O(4) quantum rotors on the face-centred cubic lattice

Each site of the infinite face-centred cubic lattice has a unit vector n with 4 components, whose squared angular momentum L² has levels l(l + 2). A site has 12 neighbours.
H = ½ Σ L_i² − ½ Σ_⟨ij⟩ n_i·n_j.
Bound the ground-state energy per site, e.

Bounds are rounded outwards (lower ones down, upper ones up). Gaps come from the printed bounds.

Write the coupling as −3n·γn, where the matrix γ has 1/12 on bonds. Then −1 ≤ γ ≤ 1, and dropping L² gives e ≥ −3. Next give each bond the share |γ_ij| of its ends' kinetic energy. Its ground state is rotation invariant, and there it is |γ_ij| times the pendulum L² − 6 cos θ, with cos θ = n_i·n_j, which is tridiagonal on the zonal harmonics C_l, since cos θ C_l = ((l + 2)C_(l+1) + l C_(l−1))/(2l + 2). Its off-diagonal entries are negative, so putting any positive numbers in place of the C_l bounds it by the least ratio of a row's value to its C_l. Successive ratios C_l/C_(l−1) = 0.357, 0.209, 0.135, 0.107, 1, 1, … give at least −2.144. The shares add up to ½ per site, so e ≥ −1.072.

Completing a square gives L_i² ≥ div F_i − F_i² for any tangent field F_i. For a matrix B = b(γ), let F_i be the part of (Bn)_i tangent to the sphere, and s = n_i·(Bn)_i. Then L_i² ≥ 3(B_ii − s) + s² − (Bn)_i², and s² − 3s ≥ −9/4. What is left of H is a quadratic form in unit vectors, which its extreme eigenvalue bounds, so
e ≥ (3/2) tr b − 9/8 − ½ max(b² + 6γ),
with the trace taken per site and the maximum over −1 ≤ γ ≤ 1. Closed walks give tr γ² = 12/12² = 1/12, tr γ³ = 48/12³ = 1/36, tr γ⁴ = 540/12⁴, tr γ⁵ = 4320/12⁵ and tr γ⁶ = 42240/12⁶, while tr γ = 0.
b = 2.27 − 1.32γ has tr b = 2.27 and b² + 6γ = 5.1529 + 0.0072γ + 1.7424γ² ≤ 6.903, so e ≥ −1.172.
b = 2.46 − 1.31γ − 0.89γ² has tr b ≈ 2.38583 and b² + 6γ = 6.0516 − 0.4452γ − 2.6627γ² + 2.3318γ³ + 0.7921γ⁴ ≤ 6.07, so e ≥ −0.582.
b = 2.46 − 1.23γ − 0.62γ² − 0.39γ³ has tr b = 2.3975 and b² + 6γ = 6.0516 − 0.0516γ − 1.5375γ² − 0.3936γ³ + 1.3438γ⁴ + 0.4836γ⁵ + 0.1521γ⁶ ≤ 6.053, so e ≥ −0.556.
The spherical model's b = √(6 − 6γ) has tr b ≥ 2.4135 by Gauss quadrature, so e ≥ −0.505, which is the spin-wave energy less 9/8.

From above, independent rotors with |ψ|² = exp(κ cos θ) have ⟨cos θ⟩ = m(κ) = I₂(κ)/I₁(κ) and energy (3/8)κm − 3m². At κ = 3.3, m = 0.5989 and e ≤ −0.334. If |ψ|² is the distribution of the directions of correlated Gaussian vectors, the bound is only −0.224.

The table collects the lower bounds, by the degree of b. Gaps to −0.334 are relative to the best trial state's |e|, 0.334.
method | e ≥ | gap | seconds
single bonds | −1.072 | 221% | –
degree 1 | −1.172 | 251% | 0.005
degree 2 | −0.582 | 74% | 0.007
degree 3 | −0.556 | 66% | 0.01
degree 5 | −0.516 | 54% | 0.02
degree 8 | −0.507 | 52% | 0.08
square root | −0.505 | 51% | 0.1
So −0.505 ≤ e ≤ −0.334. Second-order perturbation theory gives −(6 × 1/4)/12 ≈ −0.125, above a trial state. Spin waves give −3 + 3/2 × 2.414 ≈ 0.62, above a trial state.

With N components, the coupling scaled as N(N − 1), and the better lower bound's gap relative to the size of the upper bound:
N | factor | e ≥ (bonds) | e ≥ (square root) | e ≤ | state | gap
2 | 1/6 | −0.190 | −0.133 | −0.070 | product | 90%
3 | 1/2 | −0.548 | −0.294 | −0.181 | product | 62%
5 | 5/3 | −1.766 | −0.769 | −0.530 | product | 45%
9 | 6 | −6.21 | −2.36 | −1.74 | product | 36%
16 | 20 | −20.46 | −7.18 | −5.87 | Gaussian | 22%
32 | 248/3 | −83.82 | −28.00 | −25.33 | Gaussian | 11%